Pairing the squares of a quadratic Hamiltonian

A particle in the plane has coordinates x, y and momenta p, q, with [x, p] = [y, q] = i. Find the lowest energy E₀ of H = (−y + p + q)² + (3x + q)² + (3x)² + (2x + 2y − p)².

The product state's energy is rounded up. Percentages come from the rounded numbers as printed.

Number the squared operators in order, with [Lⱼ, Lₖ] = icⱼₖ. Then Lⱼ² + Lₖ² ≥ |cⱼₖ|, the difference being (Lⱼ ± iLₖ)†(Lⱼ ± iLₖ). The pairings give
  c₁₂ = −3 − 1 = −4 and c₃₄ = −3: H ≥ 7
  c₁₃ = −3 and c₄₂ = 3 + 2 = 5: H ≥ 8
  c₁₄ = −2 − 2 = −4 and c₂₃ = 0: H ≥ 4

Rotating L₂, L₃ and L₄ keeps H, and turns the first pairing's bound into n·(e ± b) for any unit vector n, where e and b are the two columns above. A rotation of all four makes two pairs that commute with each other, so the best n is sharp. Here e + b = (−7, 2, −4) and e − b = (−1, −8, −4), with squared lengths 69 and 81. So E₀ = 9.

With symmetrized products, H = 22x² + 8xy − 4xp + 6xq + 5y² − 6yp − 2yq + 2p² + 2pq + 2q². The best centred product state has √(22·2 − 2²) + √(5·2 − 1²) = 3 + 2√10 < 9.325, which is 3.6% too high, while the best plain pairing, 8, is 11% too low.